Error bounds on the Ge–P midpoint density in HGeP

HGeP is linear, in the order H–Ge–P along z. It has Ge–H = 1.53 Å and Ge–P = 2.01 Å. Ĥ is the Coulomb Hamiltonian of 10 electrons (38 more are frozen) in 9 orbitals: 10σ² 11σ² 12σ² 5π⁴ of Hartree–Fock (RHF) in cc-pVDZ, and the 4 virtual combinations closest to the STO-3G space. Its rounded integrals define a finite-basis problem, not the continuum one. Energies are in mEh, with totals counted from E(RHF) = −2416.588 Eh. The Fock levels are 10σ −809 (54% on P), 11σ −637 (45% on Ge), 12σ −424 (61% on P), 5π −316 (58% on P), 6π 139 (58% on Ge), 13σ 171 (36% on P) and 14σ 640 (52% on Ge). Percentages are uncertified weights of orbitals on atoms and, below, of vectors in excitations i → a of the RHF determinant (only the largest are listed).

ψ is the lowest of 1436 ¹A₁ states (in C₂v), and A is the Ge–P midpoint density, the density of all electrons halfway between those nuclei (in a₀⁻³). Operators are projected on these states. Atomic orbitals are the valence STO-3G functions, projected on the active orbitals and Löwdin-orthogonalized. Enclose ⟨A⟩ in ψ from the means E, a and standard deviations σ, Δ of Ĥ, A in trial states φ: the normalized Møller–Plesset wavefunctions through a given order. A sharp floor under the second level may be used. Bounds are rounded outwards. Widths are taken from the printed bounds; other table entries, intermediate steps and diagnostics use unrounded values.

As an exception, ratios quoted in the text come from the printed numbers. Bounds on sin θ are rounded up, and the worst-case cos θ down.

The one-electron matrix of A has the rounded eigenvalues 0 (×8), 0.0683, and the frozen electrons add 0.0122. Filling the unrounded ones from either end with 5 pairs gives A₋ = 0.012 ≤ A ≤ A₊ = 0.149. Shell by shell, RHF gives 0.01222 (frozen electrons) + 2×0.03193 (10σ) + 2×0.00138 (11σ) + 2×0.02353 (12σ) ≈ 0.1259. The determinant's Δ² = 2×0.0176² (10σ → 13σ) + 2×0.0151² (12σ → 13σ) + 2×0.00753² (10σ → 14σ) + 2×0.00646² (12σ → 14σ) + 2×0.00367² (11σ → 13σ) + … ≈ 0.0362², and its σ² = 319² is 31% 5π² → 6π², 16% 12σ 5π → 6π 13σ and 5.6% 12σ 5π → 6π 14σ. The second ¹A₁ level (93% 5π → 6π), rounded down, is β = 121. A verified Cholesky factorization of Ĥ − β plus a rank-one term proves that only ψ lies below it (this step needs the whole matrix, and is not timed below).

Write ψ = φ cos θ + χ sin θ, with χ ⊥ φ. Any admixture of levels above β adds to the spread of φ's energy, so (Temple, Eckart) tan θ ≤ σ/(β − E), which for order 1 is 144.8/(121 + 83.5): at worst, sin θ = 0.5779 and cos θ = 0.8161. If B ⪰ 0 has mean b in φ, Cauchy–Schwarz gives ⟨B⟩ ≥ ⟨ψ|B|φ⟩²/b ≥ (b cos θ − Δ sin θ)²/b for a positive bracket (Weinhold). Here a = 0.1249 and Δ = 0.03597. For B = A − 0.012 the bracket is 0.1129×0.8161 − 0.03597×0.5779 = 0.0714, so ⟨A⟩ ≥ 0.012 + 0.0714²/0.1129 ≈ 0.057. For B = 0.149 − A the bracket is 0.0241×0.8161 − 0.03597×0.5779 = −0.0011, which adds nothing to A₊.

The same steps for each trial state, with the milliseconds taken to find it, give:
φ | dimension | ms | E | σ | a | Δ | sin θ ≤ | lower | upper
RHF | 1 | <0.1 | 0.0 | 319 | 0.1259 | 0.0362 | 0.936 | A₋ | A₊
order 1 | 78 | 1 | −83.5 | 145 | 0.1249 | 0.0360 | 0.578 | 0.057 | A₊
order 2 | 751 | 2 | −95.6 | 63.3 | 0.1247 | 0.0361 | 0.281 | 0.097 | 0.142
order 3 | 1380 | 3 | −97.9 | 36.7 | 0.1248 | 0.0359 | 0.166 | 0.110 | 0.136
order 4 | 1436 | 4 | −98.6 | 24.6 | 0.1246 | 0.0360 | 0.112 | 0.115 | 0.133
order 6 | 1436 | 6 | −98.9 | 14.2 | 0.1246 | 0.0360 | 0.0647 | 0.1195 | 0.1292
order 8 | 1436 | 7 | −98.9 | 9.41 | 0.1247 | 0.0360 | 0.0428 | 0.1214 | 0.1277

The width at order 8 is 5.2 times 0.00122, the distance from RHF's 0.12591 to the uncertified true 0.12469.

Diagonalization (uncertified) gives E₀ = −98.94 and ⟨A⟩ = 0.12469, and locates the slack. For some of the trial states, the table compares the bound on sin θ that an exact E₀ would allow with the true value, and then shows what the error χ is made of and how much it changes ⟨A⟩:
φ | E − E₀ | Eckart's √((E − E₀)/(β − E₀)) | true sin θ | χ | unsigned cosine of χ and (A − a)φ | linear term, sin 2θ ⟨χ, Aφ⟩ | ⟨A⟩ − a
order 1 | 15 | 0.27 | 0.14 | 54% doubles | 0.0028 | −2.7×10⁻⁵ | −0.00025
order 2 | 3.3 | 0.13 | 0.069 | 67% doubles | 0.013 | 6.7×10⁻⁵ | 2.7×10⁻⁵
order 3 | 1.0 | 0.068 | 0.040 | 62% doubles | 0.021 | −6.1×10⁻⁵ | −6.8×10⁻⁵
order 4 | 0.36 | 0.041 | 0.023 | 65% doubles | 0.050 | 8.3×10⁻⁵ | 8.0×10⁻⁵
order 6 | 0.069 | 0.018 | 0.0082 | 58% doubles | 0.085 | 5.0×10⁻⁵ | 5.0×10⁻⁵

At order 2, the bound on sin θ is 4.1 times the truth: it allows for an error only 220 above E₀, while the root-mean-square excitation is 913. For order 2, (A − a)φ is 88% singles and χ mainly doubles, and taking the two as parallel overstates the linear term 77-fold.

With order 8's sin θ ≤ 0.0428, other observables are bounded too:
observable | range | RHF | a | Δ | lower | upper
local spin of Ge, S² of the electrons in its valence atomic orbitals | [0, 6] | 1.42 | 1.89 | 1.52 | 1.75 | 2.03
electron repulsion, Σ1/r_ij over pairs of the 10 active electrons (in Eh) | [11.99, 17.11] | 12.975 | 12.825 | 0.499 | 12.781 | 12.876

Varying Ge–P, with new orbitals, order 8 gives:
Ge–P | β − E | σ | sin θ ≤ | range | a | Δ | lower | upper
1.70 Å | 289 | 2.10 | 0.00726 | [0.046, 0.218] | 0.1900 | 0.0426 | 0.1893 | 0.1906
2.01 Å | 220 | 9.41 | 0.0428 | [0.012, 0.149] | 0.1247 | 0.0360 | 0.1214 | 0.1277
2.40 Å | 153 | 57.5 | 0.352 | [0.0019, 0.0889] | 0.0679 | 0.0257 | 0.0440 | 0.0835
2.70 Å | 83 | 285 | 0.960 | [0.0004, 0.056] | 0.0393 | 0.0176 | A₋ | A₊
3.20 Å | −1583 | 1030 | no bound | – | – | – | – | –